Completing the square for H₅⁴⁺ as a bow tie

Nucleus 1 (charge 1) is at (0,0,0); nuclei 2,3 (charge 1) are at height z = 3.2, 2 from the z axis, at azimuths 0° and 180°; nuclei 4,5 (charge 1) are at height z = −3.2, 2 from the z axis, at azimuths 0° and 180°. They are held fixed. An electron in ℝ³, at distances r₁, …, r₅ from them, has H = −½Δ − 1/r₁ − … − 1/r₅ in atomic units. We bound its ground energy E from below by an inequality that holds point by point.

Bounds are rounded outwards (lower ones down, upper ones up), and the proved floor on W also leaves a small margin. Gaps, and the percentages of them closed, come from the printed numbers.

For any real vector field F, ‖∇ψ + Fψ‖² ≥ 0 shows that E is at least the infimum of W = V + ½div F − ½|F|², V being H's potential. With unit vectors uᵢ pointing away from the nuclei, div uᵢ = 2/rᵢ. So F = u₁ + u₂ + u₃ + u₄ + u₅ cancels V exactly, but reaches |F| = 5 far away and proves only E ≥ −12.5.

The point group D₂h makes the sites within {2–5} equivalent. The distances are
site | to 1 | to 2 | to 3 | to 4 | to 5
1 | 0 | 3.77 | 3.77 | 3.77 | 3.77
2 | 3.77 | 0 | 4 | 6.4 | 7.55

Keep those cusps but let F = Σ fᵢuᵢ weaken with tᵢ = rᵢ/(rᵢ + 4). Then V + ½div F = Σ [(fᵢ − Zᵢ)/rᵢ + ½uᵢ·∇fᵢ], Zᵢ being the charges. Tuning the coefficients, and then searching among round ones nearby, gives
f₁ = 1 + 0.9t₁ + 0.3t₁² + 3.8t₁(t₂+t₃+t₄+t₅),
f₂ = 1 − 3.6t₂ − 5.6t₂² + 3.5t₂t₁ + 0.9t₂t₃ + t₂t₄ − 1.1t₂t₅,
and the others by symmetry. Far away every t is 1, so Σ fᵢ = 17.4 + 4×(−3.9) = 1.8 and W = −1.62. At some nearer points, in floating point, with W from the two rounded columns before it:
point | all tᵢ | all fᵢ | V + ½div F | ½F² | W
midway 1–2 | 0.32 0.32 0.46 0.55 0.59 | 3.65 −0.27 −1.20 −1.87 −2.02 | −1.362 | 0.113 | −1.475
midway 2–3 | 0.44 0.33 0.33 0.63 0.63 | 4.70 −0.22 −0.22 −2.15 −2.15 | −1.342 | 0.183 | −1.525
midway 2–4 | 0.33 0.44 0.56 0.44 0.56 | 3.88 −1.04 −1.87 −1.04 −1.87 | −1.140 | 0.467 | −1.607
4 beyond 2, seen from the centroid | 0.66 0.50 0.64 0.71 0.74 | 8.23 −0.81 −1.83 −2.45 −2.50 | −0.593 | 0.519 | −1.112
At a nucleus W stays finite, but can depend on the direction of approach: −1.52 at 1 and −1.56 ± 0.07 at 2. The lowest value that a search finds is −1.6448, at the distances 4.3, 0.77, 3.9, 7.0, 8.0 from the nuclei. Points prove nothing between them, so interval arithmetic covers space, up to symmetry, with about 600000 boxes, and proves W ≥ −1.646 in all of them and beyond. Hence E ≥ −1.646.

W is concave in the coefficients, so tuning them is a convex problem. The proved floors below come from unrounded coefficients, tuned with a penalty on their size and a margin far away to spare boxes; the last column is the optimum without those, on sample points and uncertified. If ten million boxes give no proof, the penalty is raised, and the table counts only the last try. Gaps are measured from the top of −1.5798 ≤ E ≤ −1.5760, which 18 Sturmian shells give in 3.6 s.
terms in fᵢ | coefficients | E ≥ | gap/(−E) | boxes | time | optimum
tᵢ | 2 | −2.35 | 49% | 2000 | 0.6 s | −2.33
up to tᵢ² | 4 | −2.15 | 36% | 50000 | 0.5 s | −2.13
up to tᵢ⁴ | 8 | −1.73 | 9.8% | 500000 | 1.8 s | −1.70
up to tᵢ², tᵢtⱼ | 9 | −1.624 | 3.0% | 7000000 | 36 s | −1.623
up to tᵢ³, tᵢtⱼ | 11 | −1.616 | 2.5% | 700000 | 6.3 s | −1.614
up to tᵢ⁴, tᵢtⱼ, tᵢ²tⱼ, tᵢtⱼ² | 23 | −1.599 | 1.5% | 3000000 | 19 s | −1.585

From the optimum −2.13, two more powers of tᵢ close 78% of the gap, and the products tᵢtⱼ instead close 92%. Leaving out one product and its symmetric partners lowers the optimum −1.623 to −1.694 for t₁t₂ (3.77 apart), but widens the fourth row's optimal gap by under a fifth for t₂t₃ (4 apart), t₂t₄ (6.4 apart) or t₂t₅ (7.55 apart).